Certifying the spin gap of a C₅H₅ anion with one triangle in the Pariser–Parr–Pople model

The neutral parent is C₅H₅, with the SMILES [CH2]C1=CC1=C. Its five carbons, numbered in that order, have one π orbital each, and the five bonds are 1–2–3–4–5 and 2–4. The Hamiltonian is H = −t Σ hᵢⱼ + U Σ nᵢ↑nᵢ↓ + Σ Vᵢⱼ(nᵢ − 1)(nⱼ − 1), where hᵢⱼ = Σσ (c†ᵢσ cⱼσ + h.c.) hops along a bond. Here t = 2.4 eV and U = 11.26 eV. The geometry is idealized as flat, with bonds of 1.4 Å, regular rings and radial bonds from the rings. The last sum has each pair of atoms once. At r Å apart, Vᵢⱼ is Ohno's form U/√(1 + (Ur/14.4)²) rounded to 0.01 eV, which at the shortest distances gives 7.59 eV at 1.40 Å, 4.81 eV at 2.705 Å and 3.57 eV at 3.82 Å.

For six π electrons in this finite lattice model, E(S) is the lowest energy with total spin S. Which spin lies lowest, and by how much?

Bounds are rounded outwards (lower ones down, upper ones up). Gaps and percentages come from the rounded numbers.

The Hückel levels are −5.527, −1.483, 0, 3.127 and 3.883 eV, so six free electrons close a shell below a gap of 3.127 eV. Atom by atom, the frontier orbitals are (0.58, 0, −0.58, 0, 0.58) at 0 eV and (0.33, −0.43, 0.65, −0.43, 0.33) at 3.127 eV.

S | multiplets | free electrons | E(S) ≤ (numerical eigenvector)
0 | 50 | −14.02 | −0.801
1 | 45 | −10.89 | 1.617
2 | 5 | −5.53 | 5.734

The trial states suggest Δ = E(1) − E(0) ≈ 2.418 eV, but a positive lower bound on Δ needs a lower bound on E(1) above −0.801 eV. We minimize ⟨H⟩ over moments for which ⟨A†B⟩ is a positive semidefinite matrix, and verify the dual solution in interval arithmetic. The sector enters as ⟨A†Z⟩ = 0 for Z = Σnᵢ − 6 and the total Sᶻ − S and S⁺, which annihilate a multiplet's top state. Operators that lead to an impossible sector are set to annihilate the state. Moments are averaged over the symmetry (1↔5, 2↔4). Rung 0 draws A and B from 1, cᵢσ, nᵢ, nᵢ↑nᵢ↓, cᵢ↑cᵢ↓ and the spins Sᵢ, and each later rung adds a family, all together with adjoints, spin-rotated images and i ↔ j.

rung | added | moments | seconds | E(0) ≥ | E(1) ≥ | Δ ≥ | Δ ≤
0 | – | 46 and 81 | 0.2 | −3.251 | −0.309 | 0.492 | 4.868
1 | nᵢ↓cᵢ↑ on the 5 atoms | 62 and 113 | 0.2 | −1.908 | 0.328 | 1.129 | 3.525
2 | c†c and cc on all 10 pairs (the D, Q and G conditions) | 144 and 319 | 1.1 | −0.833 | 1.616 | 2.417 | 2.450
3 | Sᶻᵢcⱼ↑ + S⁻ᵢcⱼ↓ on the 5 bonds | 174 and 382 | 1.3 | −0.827 | 1.616 | 2.417 | 2.444
4 | nᵢcⱼ↑ on the 5 bonds | 219 and 477 | 1.8 | −0.819 | 1.616 | 2.417 | 2.436

Rung 0 is the first to prove Δ > 0, and the last bracket is 0.79% as wide as the expected gap. For the other spins, a certified diagonalization gives E(2) ≥ 5.733 eV. So the ground state is a singlet, and these bounds put every other spin at least 2.417 eV higher. Here the sectors are small enough for verified Cholesky factorizations of H − E. With the numerical eigenvectors they give −0.8020 ≤ E(0) ≤ −0.8019 eV and 1.6169 ≤ E(1) ≤ 1.6170 eV, so 2.4188 ≤ Δ ≤ 2.4190 eV. The differences of each rung's two lower bounds, 2.236, 2.449, 2.443 and 2.435 eV from rung 1 on, are only estimates. At rung 4, a rotation-invariant mixture with only ⟨S²⟩ ≥ 2 has 219 moments and gives E(1) ≥ 1.289 eV, a loss of 0.327 eV. Keeping Sᶻ = 1 but dropping the condition on S⁺ gives 1.616 eV, with no loss at these digits.

Some uncertified moments at rung 4, beside the symmetry-averaged trial states', are:

moment | S = 0, optimum | S = 0, trial | S = 1, optimum | S = 1, trial
⟨Sᶻ₁⟩ | 0.000 | 0.000 | 0.236 | 0.236
⟨Sᶻ₂⟩ | 0.000 | 0.000 | 0.075 | 0.075
⟨Sᶻ₃⟩ | 0.000 | 0.000 | 0.379 | 0.379
⟨h₁₂⟩ | 1.487 | 1.491 | 1.093 | 1.094
⟨h₂₃⟩ | 0.995 | 0.999 | 0.551 | 0.550
⟨h₂₄⟩ | 0.663 | 0.657 | 1.079 | 1.079
electrons per orbital at −1.483 | 1.970 | 1.970 | 1.895 | 1.895
electrons per orbital at 0.000 | 1.914 | 1.919 | 1.069 | 1.069
electrons per orbital at 3.127 | 0.091 | 0.087 | 0.935 | 0.935
electrons per orbital at 3.883 | 0.034 | 0.032 | 0.108 | 0.108

For the plain Hubbard model on the same graph, in units of t, the first rungs give these lower bounds on Δ.

model | E(0) ≤ | E(1) ≤ | difference | rung 1 | rung 2 | rung 3 | rung 4
Hubbard, U = 1t | −4.053 | −3.049 | 1.004 | 0.929 | 1.003 | 1.003 | 1.003
Hubbard, U = 2t | −2.458 | −1.679 | 0.779 | 0.561 | 0.778 | 0.778 | 0.778
Hubbard, U = 4t | 0.289 | 0.790 | 0.501 | 0.055 | 0.500 | 0.500 | 0.500